Exact dimer ground states of a spin-½ chain with two dimers per cell

Each cell n ∈ ℤ has spins aₙ, bₙ, cₙ and dₙ of length ½ (ħ = 1), in that order. With Tₙ = aₙ + bₙ and Uₙ = cₙ + dₙ,

H = D + λV, D = Σₙ [0.5 Tₙ² + 0.5 Uₙ²], V = Σₙ [dₙ·Tₙ₊₁ + cₙ·Tₙ + dₙ·Tₙ + cₙ₊₁·Uₙ].

Singlets on these dimers have energy 0. Bracket the range −λ₋ ≤ λ ≤ λ₊ in which no state is lower.

Bounds are rounded outwards (lower ones down, upper ones up), but values after ≈ are rounded to the nearest. Percentages come from the printed bounds.

If C is a spin, or a sum of spins, outside a dimer of total spin T, and has length at most ℓ, then −r T²/2 ≤ C·T ≤ ℓ T²/2, with r = 1 for ℓ = ½ and ℓ + 1 otherwise, the triplet being the worst case. H ≥ 0 as long as each dimer's term in D pays for its terms in λV.

For λ > 0, the terms of V, grouped by dimer, obey (dₙ₋₁ + cₙ + dₙ)·Tₙ ≥ −(5/2) Tₙ²/2 and cₙ₊₁·Uₙ ≥ −Uₙ²/2, so λ₊ ≥ 2/5. H is also the sum of the translates of

0.41 T₂² + 0.09 T₃² + 0.09 U₁² + 0.41 U₂² + λ[0.52 d₁·T₂ + 0.48 d₂·T₃ + 0.9 c₂·T₂ + 0.1 c₃·T₃ + d₂·T₂ + 0.5 c₂·U₁ + 0.5 c₃·U₂],

which on c₁…c₃ first turns negative at |λ| = 0.7119 for total spin ½, 0.7442 for 3/2, 0.9102 for 5/2 and 3.9219 for 7/2 (and no sooner for any other), so λ₊ ≥ 0.711.

Any state with ⟨λV⟩ < 0 wins once |λ| > ⟨D⟩/|⟨V⟩|. Trial states that gained little or nothing are left out. As a product state that repeats every two cells, couple a₁ with b₁ to a singlet, so that ⟨a₁·b₁⟩ = −3/4; couple c₁ + a₂ (spin 1) with c₂ to total spin ½, pointing up, so that, for example, ⟨c₁·c₂⟩ = −1/2, ⟨cᶻ₁⟩ = 1/3 and ⟨cᶻ₂⟩ = −1/6; likewise d₁ + d₂ with b₂, pointing down. Per cell this has ⟨D⟩ = 9/8 and ⟨V⟩ = −85/72, so λ₊ ≤ 81/85 ≈ 0.9529. The best state of a finite run, with singlets elsewhere, gives λ₊ ≤ 0.8329 on c₁…d₂ (total spin 0) and 0.7655 on c₁…d₃ (0). Matrix-product states of bond dimension χ give λ₊ ≤ 0.7820/1.0279 ≤ 0.7608 (χ = 8). The shares printed above for c₁…c₃ are rounded, so its optimized bound below is higher. Sharing each term among its copies in a cluster, equally or optimally, gives these lower bounds on λ₊:

best cluster tried of each length | equal shares | optimized | short of 0.7608 by | time
c₁…d₂ | 0.5999 | 0.629 | 17% | 0.03 s
a₁…c₂ | 0.5679 | 0.650 | 15% | 0.03 s
a₁…d₂ | 0.550 | 0.651 | 14% | 0.06 s
c₁…c₃ | 0.539 | 0.714 | 6.2% | 0.09 s
c₁…d₃ | 0.619 | 0.723 | 5.0% | 0.3 s
b₁…d₃ | 0.619 | 0.723 | 5.0% | 1 s
c₁…b₄ | 0.548 | 0.728 | 4.3% | 4 s

So 0.728 ≤ λ₊ ≤ 0.7608. The lower bound comes from the row c₁…b₄, and the upper from the state with χ = 8, by separate certificates that are not printed.

For λ < 0, the terms of −V, grouped by dimer, obey −(dₙ₋₁ + cₙ + dₙ)·Tₙ ≥ −(3/2) Tₙ²/2 and −cₙ₊₁·Uₙ ≥ −(1/2) Uₙ²/2, so λ₋ ≥ 2/3. H is also the sum of the translates of

0.5 T₂² + 0.25 U₁² + 0.25 U₂² + λ[d₁·T₂ + c₂·T₂ + d₂·T₂ + c₂·U₁],

which on c₁…d₂ first turns negative at |λ| = 1.2808 for total spin 1, 1.0655 for 2 and 1.0000 for 3 (and no sooner for any other), so λ₋ ≥ 1.

As a product state that repeats every cell, point a₁, b₁, c₁, d₁ up. Per cell this has ⟨D⟩ = 2 and ⟨V⟩ = 2, so λ₋ ≤ 1. So λ₋ = 1 exactly.